Barta bounds for the 2sσ level of KF²⁷⁺ at R = 0.2

An electron in ℝ³ has H = −½Δ − 19/r_A − 9/r_B in atomic units, with A and B fixed 0.2 apart. With ξ = (r_A+r_B)/0.2 and η = (r_B−r_A)/0.2, 2sσ is f(ξ)g(η), where f has one node and g has no node. We enclose its energy E without any integral.

Bounds are rounded outwards (lower ones down, upper ones up). Gaps come from the printed bounds.

For E = −50p², 2r_Ar_B(H−E) acts on fg as the sum of
X = −(ξ²−1)∂² − 2ξ∂ + p²(ξ²−1) − 5.6ξ and Y = −(1−η²)∂² + 2η∂ + p²(1−η²) − 2η.
X's second eigenvalue α and Y's lowest β grow with p and cancel at 2sσ, so α + β ≥ 0 at some p proves E ≥ −50p². Barta's inequality, applied between the nodes, keeps them within the ranges of Xf/f and Yg/g for trial functions with the right numbers of nodes. These ratios have poles unless Xf and Yg vanish at the nodes.

From below, take p = 1.189, t = (ξ−1)/(ξ+1) in [0,1), and f = (ξ+1)^(1.355) e^(−1.189ξ)h(t). Then Xf/f has the term (2.378×2.355 − 5.6)ξ ≥ 0.00019, and the rest is −4.5772 − 1.8360t − [t(1−t)²h″ + (1 − 4.046t − 1.71t²)h′]/h. Put h = (t−0.2266)exp(∫v dt) with v = ℓ + (t−0.2266)(0.001), where ℓ ≈ 0.0171 has the least degree that makes Xf vanish at 0.2266. That makes the rest
−0.1810 − 0.0016t + 0.0052t² − 0.0015t³ − (3×10⁻⁵)t⁴ − (1×10⁻⁶)t⁵,
whose turning and end values are −0.1810 at t = 0, −0.1811 at 0.16 and −0.1789 at 1. Adding the ξ term's 0.00019, α ≥ −0.181.
Put g = exp(∫v dη) with v = 1.01 + 0.104η. Then Yg/g = 1.4137 − 2η − 1.4137η² − (1−η²)(1.1241 + 0.2101η + 0.0108η²) + 2η(1.01 + 0.104η)
= 0.2896 − 0.1901η − 0.0924η² + 0.2101η³ + 0.0108η⁴,
whose turning and end values are 0.1880 at η = −1, 0.3379 at −0.43, 0.1859 at 0.69 and 0.2280 at 1. So β ≥ 0.185, α + β ≥ 0.004, and E ≥ −50(1.189)² ≥ −70.69. Here and below, coefficients are shown rounded, but each step and value uses the exact ones.

From above, take p = 1.18, and f = (ξ+1)^(1.37) e^(−1.18ξ)h(t). Then Xf/f has the term (2.36×2.37 − 5.6)ξ ≤ −0.0068, and the rest is −4.6032 − 1.8769t − [t(1−t)²h″ + (1 − 3.98t − 1.74t²)h′]/h. Put h = (t−0.23)exp(∫v dt) with v ≈ 0.0273, which makes Xf vanish at 0.23. That makes the rest
−0.2827 + 0.0677t − 0.0056t² − 0.0007t³,
which runs from −0.2827 at t = 0 to −0.2214 at 1. Adding the ξ term's −0.0068, α ≤ −0.228.
Put g = exp(∫v dη) with v = 1.07 + 0.04η. Then Yg/g = 1.3924 − 2η − 1.3924η² − (1−η²)(1.1849 + 0.0856η + 0.0016η²) + 2η(1.07 + 0.04η)
= 0.2075 + 0.0544η − 0.1291η² + 0.0856η³ + 0.0016η⁴,
whose turning and end values are −0.0600 at η = −1, 0.2145 at 0.30, 0.2121 at 0.68 and 0.2200 at 1. So β ≤ 0.220, α + β ≤ −0.008, and E ≤ −50(1.18)² ≤ −69.62.

At p = 1.189, α's floor −0.181 becomes −1.12 with the node 0.2266 at 0.2166, −0.55 with the node 0.2266 at 0.2366 and −0.183 without the coefficient 0.001. At p = 1.189, β's floor 0.185 becomes −1.80 without the coefficient 1.01 and −0.02 without the coefficient 0.104. Without (ξ+1)^(1.355), Xf/f would fall like −3.222ξ and give no bound.

Tuning p, the nodes and the polynomials in the two exponents, of the listed degrees in t and η, gives these bounds on E. It starts from a fit to the finite-difference results below. The slack is how far the floors lie under α and β at the true p.
degrees | lower | upper | gap/(−E) | slack under α, β | time
1, 0 | −98.5 | −52.9 | 65% | 0.0007, 2 | 60 ms
1, 1 | −72.7 | −70.0 | 3.8% | 0.0007, 0.2 | 70 ms
2, 2 | −70.63 | −70.21 | 0.60% | 3×10⁻⁵, 0.03 | 90 ms
2, 3 | −70.367 | −70.286 | 0.12% | 3×10⁻⁵, 0.006 | 90 ms
3, 4 | −70.317 | −70.304 | 0.018% | 1×10⁻⁶, 0.0007 | 90 ms
4, 6 | −70.309739 | −70.309677 | 8.8×10⁻⁵% | <10⁻⁶, 2×10⁻⁶ | 0.1 s

Finite differences, uncertified, give E ≈ −70.3097 and α = −β ≈ −0.2150, with f vanishing at t ≈ 0.228. At degree 2, the best Yg/g touches its floor at −1.00 (weight 0.13) and 0.70 (weight 0.87), the weights being the Lagrange multipliers of the search for the highest floor. As a distribution these have ⟨η⟩ = 0.48 and ⟨η²⟩ = 0.56, against the true 0.56 and 0.48.